Quantum bond vibrations in the dication of the dodecahedral cage, C₂₀²⁺

In a Su–Schrieffer–Heeger model without Coulomb terms, 18 π electrons in all, each of spin ½, move on 20 carbon atoms, bonded along 1–2–3–4–5–6–7–8–9–10–11–12–13–14–15–16–17–18–19–20–1–11, 2–9, 3–7, 4–20, 5–18, 6–16, 8–15, 10–14, 12–19, 13–17. The one-electron matrix h has −t on each of the 30 bonds, and each t is the coordinate of its own untruncated oscillator, with the potential (t − 1)²/κ and the quantum ω. In units of an unstrained bond's hopping, κ = 0.6 and ω = 0.2. Enclose the ground energy E, counted from the free oscillators' zero-point energy.

Bounds are rounded outwards (lower ones down, upper ones up), and both terms of a bond's energy are rounded so as to lower it. The tables' gaps come from the printed numbers.

At t = 1, det(x + h) = x⁴(x − 1)⁵(x + 2)⁴(x − 3)(x² − 5)³. The occupied Hückel levels are −3.000, −2.236, −2.236, −2.236, −1.000, −1.000, −1.000, −1.000, −1.000, which give −29.416. A Lewis structure that doubles 1–11, 2–9, 3–7, 4–20, 5–18, 6–16, 8–15, 10–14, 12–19, at t = 1.6, gives E ≤ −9·2.6 = −23.4.

At any geometry the electrons' energy is at least −tr|X| − 2μ, with X = h − μ, and tr|X| ≤ tr(A + XA⁻¹X)/2 for every matrix A > 0. That is quadratic in the t's, so H lies above a set of softened harmonic oscillators. For μ = 0 and a diagonal A, each atom adds −A/2. A bond gains −ct², with c the mean of 1/A on its two atoms, and its ground energy is −c/(1 − κc) + (ω/2)(√(1 − κc) − 1).
A = 2.4, as in McClelland's bound, gives E ≥ −20·1.2 − 30(0.5556 + 0.0134) = −41.07.

From above, relaxing the bonds to t = 1 + κp, with p the bond order, moves the levels to −3.88, −2.89, −2.89, −2.89, −1.29, −1.29, −1.29, −1.29, −1.29, at an elastic cost of 4.327. From the unrounded levels, that determinant gives E ≤ −33.743, and mixing in states with one phonon and one electron–hole pair gives E ≤ −33.961 (40 ms). The unrounded levels' HOMO–LUMO gap goes from 1.000 to 1.294. The tables give upper minus lower bound relative to the upper bound's gain over Hückel, here 4.545. The choice A = |X|, with μ at the Fermi level, makes the inequality exact at one geometry. At the relaxed one its diagonal is 1.97, 1.97, 1.97, 1.97, 1.97, 1.97, 1.97, 1.97, 1.97, 1.97, 1.97, 1.97, 1.97, 1.97, 1.97, 1.97, 1.97, 1.97, 1.97, 1.97. The first row is worked above, and each later bound is a separate certificate with a full matrix A.
A | E ≥ | gap
a number | −41.07 | 156%
|X| with every t ≈ 1.29 | −34.705 | 16%
|X| at the relaxed geometry | −34.705 | 16%
optimized (50 ms) | −34.637 | 15%

At the relaxed geometry the comparison potential touches the true one and is convex, so for classical nuclei that geometry is the global minimum (to 10⁻⁶ in energy). The optimized A leaves frequencies of 0.64 to 0.87 times ω. Against the determinant it loses 0.894, 6.0% of that in the potential's minimum and 94.0% in zero-point energy, while the phonon admixture gains 0.218. Uncertified:
bonds | Hückel p | relaxed t | mean t in the lower bound
1–2, 1–11, 1–20, 2–3, 2–9, 3–4, 3–7, 4–5 and 22 more | 0.49 | 1.29 | 1.29

one change | range of relaxed t | E ≥, relaxed A | E ≥, optimized A | E ≤ | gap
ω = 0.03 | as above | −33.888 | −33.886 | −33.781 | 2.4%
ω = 0.3 | as above | −35.185 | −35.047 | −34.047 | 22%
ω = 0.5 | as above | −36.146 | −35.815 | −34.194 | 34%
ω = 1 | as above | −38.549 | −37.529 | −34.472 | 60%
κ = 0.1 | 1.05 | −30.306 | −30.304 | −30.184 | 16%
κ = 0.2 | 1.10 | −31.190 | −31.182 | −30.947 | 15%
κ = 0.3 | 1.15 | −32.071 | −32.053 | −31.705 | 15%
κ = 1.2 | 1.59 | unstable | −39.751 | −38.421 | 15%
κ = 1.5 | 1.74 | unstable | −42.324 | −40.635 | 15%